Certified correlations of the spin-(3/2, ½, ½, ½, 3/2) Heisenberg chain of linked pentagons

Each cell n ∈ ℤ has spins aₙ, bₙ, cₙ, dₙ and fₙ of lengths 3/2, ½, ½, ½ and 3/2 (ħ = 1), and

H = Σₙ [aₙ·bₙ + bₙ·dₙ + dₙ·fₙ + aₙ·cₙ + cₙ·fₙ + fₙ·aₙ₊₁].

Bound the mean of O = aₙ·bₙ, averaged over n, in every ground state, and then other correlations.

Bounds, including those on probabilities, are rounded outwards (lower ones down, upper ones up). Widths and probabilities come from the printed bounds.

The spectrum of O runs from −1.25 to 0.75. A matrix-product state of bond dimension χ = 48 has energy at most U = −6.943 per cell. A ground state of H is a trial state for H + tΣₙO, so if that operator's energy is at least L(t), then t⟨O⟩ ≥ L(t) − U.

For t = −0.5, that operator is the sum of the translates of

K = 0.5 a₁·b₁ + b₁·d₁ + d₁·f₁ + a₁·c₁ + c₁·f₁ + f₁·a₂.

The lowest sectors of K begin at −6.762 for total spin 0, −6.727 for 1 and −5.890 for 2. So ⟨O⟩ ≤ (−6.762 + 6.943)/(−0.5) ≤ −0.362.

Averaged over translations, any state's density matrix on the consecutive sites a₁, b₁, c₁, d₁, f₁, a₂, b₂, c₂, d₂ (written a₁…d₂) has equal marginals on its first and last four spins. Minimizing the energy over all such matrices, at round values of t picked with hindsight from the optimization below, gives:

t | L(t) | ⟨O⟩
−1 | −6.502 | ≤ −0.441
−0.5 | −6.483 | ≤ −0.920
−0.2 | −6.8010 | ≤ −0.710
5 | −13.198 | ≥ −1.251
10 | −19.435 | ≥ −1.250
20 | −31.927 | ≥ −1.250

With t optimized for each side, and shown rounded, the interval closes as follows. Each row rests on separate certificates, which are not printed. At infinite t, H drops out, which leaves a bound on O alone, such as an end of its spectrum. Widths are fractions of the operator's spectral range.

best cluster tried of each length, by L(0) | L(0) | best t (lower, upper) | ⟨O⟩ | width | time
a₁…a₂ | −7.385 | ∞, −0.665 | −1.25 to −0.531 | 36% | 0.7 s
f₁…a₃ | −7.072 | ∞, −0.442 | −1.25 to −0.884 | 18% | 1 s
a₁…c₂ | −7.050 | 61, −0.464 | −1.25 to −0.897 | 18% | 1 s
a₁…d₂ | −7.034 | 14, −0.468 | −1.25 to −0.923 | 16% | 3 s

Without any U, a₁…d₂ allows −1.25 to 0.75; with U = −5.026 (χ = 1), −1.25 to 0.75; with U = −6.491 (χ = 2), −1.25 to −0.150; with U = −6.831 (χ = 4), −1.25 to −0.704; with U = −6.925 (χ = 8), −1.25 to −0.885.

The same method bounds other means. The last two columns, from the density matrix that gives L(0) and from the trial state, are uncertified.

operator | spectral range | proved on a₁…d₂ | width | at L(0) | trial state
aₙ·bₙ | 2 | −1.25 to −0.923 | 16% | −1.178 | −1.172
bₙ·dₙ | 1 | −0.234 to 0.180 | 41% | 0.023 | 0.016
aₙ·cₙ | 2 | −1.070 to −0.611 | 23% | −0.864 | −0.827
fₙ·aₙ₊₁ | 6 | −3.215 to −2.696 | 8.7% | −2.978 | −2.963
bₙ·cₙ | 1 | 0.065 to 0.245 | 18% | 0.188 | 0.184
(fₙ·aₙ₊₁)² | 13.5 | 8.305 to 10.832 | 19% | 9.614 | 9.535
dₙ·aₙ₊₁ | 2 | 0.543 to 0.75 | 10% | 0.702 | 0.702
aₙ·dₙ | 2 | −0.616 to 0.198 | 41% | −0.223 | −0.181
cₙ·aₙ₊₁ | 2 | 0.361 to 0.731 | 19% | 0.602 | 0.571

These averages over n have consequences. The spins aₙ and bₙ are entangled for at least some n, as −0.923 < −0.75, the limit for separable states. The spins aₙ and cₙ add up to 1 with mean probability 68.0 to 91.0%. The spins fₙ and aₙ₊₁ are entangled for at least some n, as −2.696 < −2.25. The signs of ⟨bₙ·dₙ⟩ and ⟨aₙ·dₙ⟩ stay open.